Order of two Bloch levels at k = (1/2, 1/2, 1/2) in a face-centred orthorhombic lattice with space group Fmmm

A particle in the infinite continuum has H = −∇² + V, with

V = −4 C₁ + 2.5 C₂
C₁ = cos x cos y cos z
C₂ = cos x cos y cos 3z

The coordinates are the phases bᵢ·r of the conventional cell's reciprocal basis, so ∇² = ∂x² + 1.5∂y² + 0.5∂z², with energies in units of ħ²b₁²/2m. Reciprocal vectors G = (h, j, l) have integer entries that are all even or all odd, and |G|² = h² + 1.5j² + 0.5l².

At Bloch vector k = (1/2, 1/2, 1/2), sector A is odd under (x, y, z) → (−x, −y, −z). Sector B is even under (−x, −y, −z). Bound their lowest levels, E_A and E_B, and Δ = E_B − E_A.

Bounds are rounded outwards (lower ones down, upper ones up), and each term in a sum's upper bound is rounded up. Percentages and bounds on Δ come from the printed numbers.

Term by term V ≥ −(4×1 + 2.5×1) = −6.5, and subdividing the cell proves V ≥ v = −4.75.

Sector A has symmetrized waves of kinetic energy 0.75, 1.75, 2.75, …, of which 16 are needed.

function | kinetic energy t | mean square
f₁ = sin(x/2 + y/2 + z/2) | 0.75 | 1/2
f₂ = sin(x/2 + y/2 − 3z/2) | 1.75 | 1/2
f₃ = sin(3x/2 − y/2 − z/2) | 2.75 | 1/2
f₄ = sin(3x/2 − y/2 + 3z/2) | 3.75 | 1/2
f₅ = sin(x/2 + y/2 + 5z/2) | 3.75 | 1/2
f₆ = sin(x/2 − 3y/2 + z/2) | 3.75 | 1/2
f₇ = sin(x/2 − 3y/2 − 3z/2) | 4.75 | 1/2
f₈ = sin(3x/2 + 3y/2 − z/2) | 5.75 | 1/2
f₉ = sin(3x/2 − y/2 − 5z/2) | 5.75 | 1/2
f₁₀ = sin(3x/2 + 3y/2 + 3z/2) | 6.75 | 1/2
f₁₁ = sin(x/2 + y/2 − 7z/2) | 6.75 | 1/2
f₁₂ = sin(x/2 − 3y/2 + 5z/2) | 6.75 | 1/2
f₁₃ = sin(3x/2 + 3y/2 − 5z/2) | 8.75 | 1/2
f₁₄ = sin(3x/2 − y/2 + 7z/2) | 8.75 | 1/2
f₁₅ = sin(x/2 − 3y/2 − 7z/2) | 9.75 | 1/2
f₁₆ = sin(3x/2 + 3y/2 + 7z/2) | 11.75 | 1/2

C₁f₁ = −(1/8) f₁ − (1/8) f₂ + (1/8) f₃ + (1/8) f₄ − (1/8) f₆ − (1/8) f₇ + (1/8) f₈ + (1/8) f₁₀
C₂f₁ = −(1/8) f₅ + (1/8) f₉ − (1/8) f₁₁ − (1/8) f₁₂ + (1/8) f₁₃ + (1/8) f₁₄ − (1/8) f₁₅ + (1/8) f₁₆
Vf₁ = 0.5 f₁ + 0.5 f₂ − 0.5 f₃ − 0.5 f₄ − 0.3125 f₅ + 0.5 f₆ + 0.5 f₇ − 0.5 f₈ + 0.3125 f₉ − 0.5 f₁₀ − 0.3125 f₁₁ − 0.3125 f₁₂ + 0.3125 f₁₃ + 0.3125 f₁₄ − 0.3125 f₁₅ + 0.3125 f₁₆

So f₁ has energy θ = 0.75 + 0.5 = 1.25, and squared couplings (after normalization) w₂ = 0.5² = 0.25, w₃ = 0.5² = 0.25, w₄ = 0.5² = 0.25, w₅ = 0.3125² = 25/256, w₆ = 0.5² = 0.25, w₇ = 0.5² = 0.25, w₈ = 0.5² = 0.25, w₉ = 0.3125² = 25/256, w₁₀ = 0.5² = 0.25, w₁₁ = 0.3125² = 25/256, w₁₂ = 0.3125² = 25/256, w₁₃ = 0.3125² = 25/256, w₁₄ = 0.3125² = 25/256, w₁₅ = 0.3125² = 25/256 and w₁₆ = 0.3125² = 25/256. W = V − v is nonnegative with mean 5.25 in f₁, so Cauchy–Schwarz gives W ≥ |Wf₁⟩⟨Wf₁|/⟨f₁, Wf₁⟩ (Aronszajn). This rank-one term lifts the lowest level of −∇² + v from −4 to at least E, for any E between that and the next level, −3, at which Σ w/(t + v − E) ≤ 5.25²/(E + 4) − 5.25. At E = −3.02 the left side is 0.25/0.02 + 0.25/1.02 + (153/256)/2.02 + 0.25/3.02 + (89/256)/4.02 + 0.4453125/5.02 + 0.1953125/7.02 + (25/256)/8.02 + (25/256)/10.02 ≤ 12.500 + 0.246 + 0.296 + 0.083 + 0.087 + 0.089 + 0.028 + 0.013 + 0.010 = 13.352 and the right is at least 22.875, so E_A ≥ −3.02. V averages −0.3125 in f₂, so f₁ + u f₂ has energy (1.25 + u + 1.4375 u²)/(1 + u²), and u = −0.83 gives E_A ≤ 0.84.

Sector B starts at t = 0.75, 1.75, 2.75, …, of which 16 are needed.

function | t | mean square
g₁ = cos(x/2 + y/2 + z/2) | 0.75 | 1/2
g₂ = cos(x/2 + y/2 − 3z/2) | 1.75 | 1/2
g₃ = cos(3x/2 − y/2 − z/2) | 2.75 | 1/2
g₄ = cos(3x/2 − y/2 + 3z/2) | 3.75 | 1/2
g₅ = cos(x/2 + y/2 + 5z/2) | 3.75 | 1/2
g₆ = cos(x/2 − 3y/2 + z/2) | 3.75 | 1/2
g₇ = cos(x/2 − 3y/2 − 3z/2) | 4.75 | 1/2
g₈ = cos(3x/2 + 3y/2 − z/2) | 5.75 | 1/2
g₉ = cos(3x/2 − y/2 − 5z/2) | 5.75 | 1/2
g₁₀ = cos(3x/2 + 3y/2 + 3z/2) | 6.75 | 1/2
g₁₁ = cos(x/2 + y/2 − 7z/2) | 6.75 | 1/2
g₁₂ = cos(x/2 − 3y/2 + 5z/2) | 6.75 | 1/2
g₁₃ = cos(3x/2 + 3y/2 − 5z/2) | 8.75 | 1/2
g₁₄ = cos(3x/2 − y/2 + 7z/2) | 8.75 | 1/2
g₁₅ = cos(x/2 − 3y/2 − 7z/2) | 9.75 | 1/2
g₁₆ = cos(3x/2 + 3y/2 + 7z/2) | 11.75 | 1/2

C₁g₁ = (1/8) g₁ + (1/8) g₂ + (1/8) g₃ + (1/8) g₄ + (1/8) g₆ + (1/8) g₇ + (1/8) g₈ + (1/8) g₁₀
C₂g₁ = (1/8) g₅ + (1/8) g₉ + (1/8) g₁₁ + (1/8) g₁₂ + (1/8) g₁₃ + (1/8) g₁₄ + (1/8) g₁₅ + (1/8) g₁₆
Vg₁ = −0.5 g₁ − 0.5 g₂ − 0.5 g₃ − 0.5 g₄ + 0.3125 g₅ − 0.5 g₆ − 0.5 g₇ − 0.5 g₈ + 0.3125 g₉ − 0.5 g₁₀ + 0.3125 g₁₁ + 0.3125 g₁₂ + 0.3125 g₁₃ + 0.3125 g₁₄ + 0.3125 g₁₅ + 0.3125 g₁₆

Here θ = 0.75 − 0.5 = 0.25, and w₂ = 0.5² = 0.25, w₃ = 0.5² = 0.25, w₄ = 0.5² = 0.25, w₅ = 0.3125² = 25/256, w₆ = 0.5² = 0.25, w₇ = 0.5² = 0.25, w₈ = 0.5² = 0.25, w₉ = 0.3125² = 25/256, w₁₀ = 0.5² = 0.25, w₁₁ = 0.3125² = 25/256, w₁₂ = 0.3125² = 25/256, w₁₃ = 0.3125² = 25/256, w₁₄ = 0.3125² = 25/256, w₁₅ = 0.3125² = 25/256 and w₁₆ = 0.3125² = 25/256. Now W has mean 4.25, and E = −3.02 lies between −4 and −3. The sum is 0.25/0.02 + 0.25/1.02 + (153/256)/2.02 + 0.25/3.02 + (89/256)/4.02 + 0.4453125/5.02 + 0.1953125/7.02 + (25/256)/8.02 + (25/256)/10.02 ≤ 12.500 + 0.246 + 0.296 + 0.083 + 0.087 + 0.089 + 0.028 + 0.013 + 0.010 = 13.352, against 4.25²/0.98 − 4.25 ≥ 14.181, so E_B ≥ −3.02. V averages 0.3125 in g₂, so g₁ + u g₂ has energy (0.25 − u + 2.0625 u²)/(1 + u²), and u = 0.26 gives E_B ≤ 0.13.

So far −3.86 ≤ Δ ≤ 3.15, which leaves the order open. Now let P project on a sector's n functions of least kinetic energy, listed above or not. Ritz's upper bound ignores the rest. Schur's lower bound keeps the couplings to them, but lowers V to −4.75 among them. Aronszajn's lowers W = V + 4.75 ≥ 0 to WP(PWP)⁻¹PW, and also bounds the second level, which Temple's inequality needs.

sector | n | Ritz (upper) | Schur | Aronszajn | Temple | (upper − best lower)/splitting | time
A | 1 | 1.25 | −3.08 | −3.02 | no bound | 700% | 4 ms
A | 3 | 0.84 | −1.46 | −1.22 | no bound | 338% | 5 ms
A | 7 | 0.46 | −0.37 | −0.23 | −46.76 | 113% | 5 ms
A | 16 | 0.205 | 0.108 | 0.119 | −0.531 | 14% | 7 ms
A | 41 | 0.1502 | 0.1415 | 0.1420 | 0.0260 | 1.3% | 11 ms
A | 91 | 0.14349 | 0.14330 | 0.14331 | 0.13876 | 0.030% | 27 ms
A | 212 | 0.14332927 | 0.14332876 | 0.14332876 | 0.14330457 | 8.4×10⁻⁵% | 88 ms
B | 1 | 0.25 | −3.10 | −3.02 | no bound | 536% | 5 ms
B | 3 | −0.01 | −1.66 | −1.41 | no bound | 230% | 5 ms
B | 7 | −0.25 | −0.73 | −0.67 | −1.65 | 69% | 6 ms
B | 16 | −0.407 | −0.500 | −0.490 | −0.709 | 14% | 7 ms
B | 41 | −0.4636 | −0.4670 | −0.4669 | −0.4890 | 0.54% | 12 ms
B | 91 | −0.46617 | −0.46630 | −0.46630 | −0.46775 | 0.021% | 28 ms
B | 212 | −0.46628021 | −0.46628051 | −0.46628051 | −0.46628726 | 4.9×10⁻⁵% | 0.1 s

Hence −0.60960978 ≤ Δ ≤ −0.60960897, and B is lower. Among all the levels at this k (uncertified), E_A is band 2 and E_B is band 1.

First-order perturbation theory gives Δ = −1. Second order gives 1.25 − 0.25/1 − 0.25/2 − (153/256)/3 − 0.25/4 − (89/256)/5 − 0.4453125/6 − 0.1953125/8 − (25/256)/9 − (25/256)/11 ≈ 0.425 for A, which is provably too high, by about 46% of |Δ|. For B it gives 0.25 − 0.25/1 − 0.25/2 − (153/256)/3 − 0.25/4 − (89/256)/5 − 0.4453125/6 − 0.1953125/8 − (25/256)/9 − (25/256)/11 ≈ −0.575, which is provably too low, by about 18% of |Δ|.

Against E_A ≈ 0.143, at n = 7 the Ritz value, 0.455, is 0.312 too high and the Schur bound, −0.366, is 0.509 too low. The omitted part of the state has mean kinetic energy 7.3 and mean potential −1.0 (uncertified), where the bound assumes −4.75. Giving every omitted function the least of their kinetic energies, 5.75, makes the Schur bound −0.769, which multiplies its error by 1.8. Using the floor −6.5 instead makes the Schur bound −1.246, which multiplies its error by 2.7.